Temple's bound for an excited level of Be₂H₃¹⁰⁺ as a piece of the face-centred cubic lattice

Nuclei 1–5, of charges 1, 1, 4, 1, 4, are fixed at (0,1,1), (1,0,1), (1,1,0), (1,1,2) and (2,2,2), in units of 1.5/√2. An electron in ℝ³, at distances r₁, …, r₅ from them, has H = −½Δ − 1/r₁ − 1/r₂ − 4/r₃ − 1/r₄ − 4/r₅ in atomic units. We enclose the lowest level E that transforms like x−y under Cs, about the centroid, from a trial function's mean ⟨H⟩ and variance σ².

Bounds are rounded outwards (lower ones down, upper ones up), and gaps come from the printed numbers. Each basis's ⟨H⟩ and Eckart's numerator are rounded up, and ρ and Eckart's denominator down.

The point group Cs makes the sites within {1,2} equivalent. The distances, which the sums use unrounded, are
site | to 1 | to 2 | to 3 | to 4 | to 5 | others' charge/distance, summed
1 | 0 | 1.5 | 1.5 | 1.5 | 2.60 | 5.54
3 | 1.5 | 1.5 | 0 | 2.12 | 2.60 | 3.34
4 | 1.5 | 1.5 | 2.12 | 0 | 1.5 | 5.89
5 | 2.60 | 2.60 | 2.60 | 1.5 | 0 | 2.98

All trial functions below have E's symmetry. If ρ is at most the next level of that symmetry, then ⟨(H−E)(H−ρ)⟩ ≥ 0, so E ≥ ⟨H⟩ − σ²/(ρ − ⟨H⟩) once ⟨H⟩ < ρ. Birman–Schwinger with N Sturmian shells on each of the 5 sites and a bounded tail certifies these floors under the first three such levels:
N | lowest | second | third | time
2 | −9.48 | −9.39 | −9.29 | 20 ms
4 | −6.16 | −5.89 | −5.15 | 20 ms
6 | −5.64 | −5.07 | −4.46 | 60 ms
8 | −5.57 | −4.93 | −4.33 | 0.2 s
11 | −5.551 | −4.881 | −4.290 | 1.7 s
So take ρ = −4.89.

Now give each site Gaussians with exponents 0.04×2.5ʲ, j = 0–32 for s, 0–16 for p, 0–7 for d and 2–5 for f, and keep their combinations of that symmetry; the interval integrals take 7.4 s. Temple uses the Ritz vector, and Lehmann's bound is Temple's maximized over the basis, which grows in j or in angular momentum, whichever gives the smaller σ². The split is the percentage of σ² within 0.06 of a site, from 0.06 to 0.6, and beyond 0.6 (uncertified).
basis | size | ⟨H⟩ | σ² ≤ | split | Temple | Lehmann | its gap/(−E)
s, j≤4 | 5 | −4.860 | 1.62 | 21/39/40 | none | none | –
sp, j≤4 | 35 | −5.451 | 1.01 | 16/58/26 | −7.26 | −7.08 | 29%
sp, j≤7 | 56 | −5.489 | 0.362 | 36/16/48 | −6.10 | −6.03 | 9.8%
spd, j≤7 | 144 | −5.540 | 0.169 | 69/18/13 | −5.80 | −5.75 | 3.8%
spd, j≤11 | 172 | −5.5402 | 0.0470 | 46/8/46 | −5.613 | −5.602 | 1.1%
spdf, j≤11 | 236 | −5.5428 | 0.0253 | 86/3/11 | −5.582 | −5.577 | 0.62%
spdf, j≤16 | 271 | −5.54285 | 0.00572 | 41/10/49 | −5.5517 | −5.5503 | 0.13%
spdf, j≤21 | 276 | −5.54285 | 0.00366 | 8/15/77 | −5.5485 | −5.5471 | 0.077%
spdf, j≤26 | 281 | −5.54285 | 0.00347 | 3/15/82 | −5.5482 | −5.5467 | 0.069%
spdf, j≤32 | 287 | −5.54285 | 0.00345 | 2/16/82 | −5.5482 | −5.5467 | 0.069%
In the last row Temple's bound is 0.00345/0.653 ≈ 0.0053 under ⟨H⟩, and beats the Sturmian floor −5.551.

Raising the top exponent from 954 to 93132 divides σ² by 4.4 and lifts Temple's bound by 0.030, while the unrounded ⟨H⟩ moves by 8×10⁻⁷.

Leaving out some of the 287 functions moves the two unrounded bounds as follows:
left out | ⟨H⟩ rises by | Lehmann falls by
j>11 | 8.3×10⁻⁷ | 0.030
exponents up to 0.1 | 1.3×10⁻⁵ | 0.00011
p | 0.072 | 0.57
d | 0.020 | 0.13
f | 0.0026 | 0.016
those on {1,2} | 0.029 | 0.18
those on {3} | 0.056 | 0.091
those on {4} | 0.00027 | 0.0034
those on {5} | 0.010 | 0.0038

The second level's floor from N = 4, −5.89, is under E itself and can't serve as ρ. With ρ = −5.07 from N = 6, Temple's last gap would be 0.0073 in place of 0.0053. Lehmann's method with two levels under ρ = −4.29 gives E ≥ −5.5449. Its floor for the second level of this symmetry, with the second Ritz value, puts that level in [−4.8682, −4.8645], which is [0.6746, 0.6804] above E. By Eckart's inequality, at most (⟨H⟩ − E)/(ρ − E) ≤ 0.0021/0.654 ≤ 0.0033 of the last Ritz vector's squared norm lies outside the true state. Altogether −5.5449 ≤ E ≤ −5.54285.